Rydberg blockade on a 14-site patch of the maple-leaf lattice, at detuning Δ = 2

14 atoms sit on a triangular grid of spacing 1 (dots are empty):
 1   2   3
   4   5   6
 7   .   8
   9  10  11
12  13  14
A radius of 1.9 blockades 41 pairs. No such pair may be doubly excited. In units of half the Rabi frequency, H = −Σ σˣᵢ − Δk on the allowed configurations, where k counts excited atoms and Δ = 2. Bound the lowest energy E₀.

Bounds, including those on Hψ/ψ, ⟨k⟩ and the cliques' levels, are rounded outwards (lower ones down, upper ones up). Widths come from the printed bounds.

Keeping the blockade only inside the cliques {1,4,7}, {2,3,5,6}, {8,10,11,14}, {9,12,13} enlarges the space, which can only lower the energy. Each clique is then a superatom whose drive grows as √size, with lowest level −(2 + √(4 + 4×4))/2 > −3.237 and −(2 + √(4 + 4×3))/2 = −3, so E₀ ≥ −2×3.237 − 2×3 = −12.474.

Off-diagonal elements are ≤ 0, so E₀ ≥ min Hψ/ψ for any ψ > 0 (Barta). The N(k) configurations with k excitations leave at most F(k) atoms free to be excited. Take ψ = 0.89ᵏ. Then Hψ/ψ (last column) is lowest for an excited set that leaves the most free:
k | N | such a set | its free atoms | F | −k/0.89 − 2k − 0.89F ≥
0 | 1 | {} | {1…14} | 14 | −12.46
1 | 14 | {1} | {3,6,8…14} | 9 | −11.14
2 | 50 | {1,3} | {9…14} | 6 | −11.59
3 | 44 | {1,3,11} | {9,12} | 2 | −11.16
4 | 6 | {1,3,9,11} | {} | 0 | −12.5
So this ψ gives E₀ ≥ −12.50. From above, ψ = 1.3ᵏ weights the rows by N×1.69ᵏ ≈ 1, 23.7, 143, 212, 48.9. The unrounded weights give ⟨k⟩ ≥ 2.663, so E₀ ≤ −(2 + 2/1.3)⟨k⟩ ≤ −9.42.

Now let ψ be any function of k. Barta gives E₀ ≥ −11.57 if every ratio r(k) = ψ(k+1)/ψ(k) has F(k)r(k) ≤ 11.57 − 2k − k/r(k−1). Rounding each down:
  r(0) = 11.57/14 → 0.826
  r(1) = (11.57 − 2 − 1/0.826)/9 → 0.928
  r(2) = (11.57 − 4 − 2/0.928)/6 → 0.902
  r(3) = (11.57 − 6 − 3/0.902)/2 → 1.122
and finally 11.57 − 8 − 4/1.122 ≈ 0.0049 ≥ 0. This is a tridiagonal eigenproblem with squared off-diagonals (k+1)F(k) = 14, 18, 18, 8. Rayleigh's upper bound replaces F(k) by its mean (k+1)N(k+1)/N(k), giving 14, 2²×50/14 ≈ 14.3, 3²×44/50 ≈ 7.92, 4²×6/44 ≈ 2.18.

Or each excited atom brings its own factor:
atoms | neighbours | factor | true occupation ≈
1, 12 | 1: {2,4,5,7} | 0.97 | 0.70
2, 13 | 2: {1,3,4,5,6} | 0.97 | 0.01
3, 14 | 3: {2,4,5,6,8} | 0.97 | 0.49
6, 11 | 6: {2,3,5,8,11} | 0.97 | 0.26
7 | 7: {1,4,5,9,10,12} | 0.97 | 0.01
4, 9 | 4: {1,2,3,5,7,8,9} | 0.97 | 0.08
5, 10 | 5: {1,2,3,4,6,7,8,10} | 0.25 | 0.01
8 | 8: {3,4,5,6,9,10,11,14} | 0.97 | 0.01
Of the 115 configurations, none is worse than the first of these three:
  none excited, all free: −12×0.97 − 2×0.25 ≥ −12.140
  {2,7,8,13} excited, none free: −8 − 4/0.97 ≥ −12.124
  {1,3,9,11} excited, none free: −8 − 4/0.97 ≥ −12.124
So E₀ ≥ −12.140, against −12.50 with one factor.

Barta's and Rayleigh's bounds, each optimized separately, with parameters counted after symmetry and widths relative to the 2.3617 that driving provably gains below −8:
  ψ(k), from the two tridiagonal eigenvalues (4 parameters): [−11.5675, −9.6641], 81%
  a factor per excited atom (8 parameters): [−12.1260, −10.2776], 78%
  × a function of k (11 parameters): [−11.1412, −10.2912], 36%
  × a factor per free atom (19 parameters): [−10.5694, −10.3529], 9.2%
  × pair factors at distance 2 in the blockade graph (36 parameters): [−10.4093, −10.3604], 2.1%
  eigenvector (all 115 configurations): [−10.3618, −10.3617]

Eigenvectors also give E₀ ≥ −9.6058 at Δ = 1.75 and −11.1578 at 2.25. By concavity in Δ, the ground state's ⟨k⟩ lies between 4(10.3617 − 9.6058) = 3.0236 and 4(11.1578 − 10.3617) = 3.1844. So a measurement finds one of the 6 maximum independent sets with probability ≥ ⟨k⟩ − 3 ≥ 0.0236 (numerically 0.38).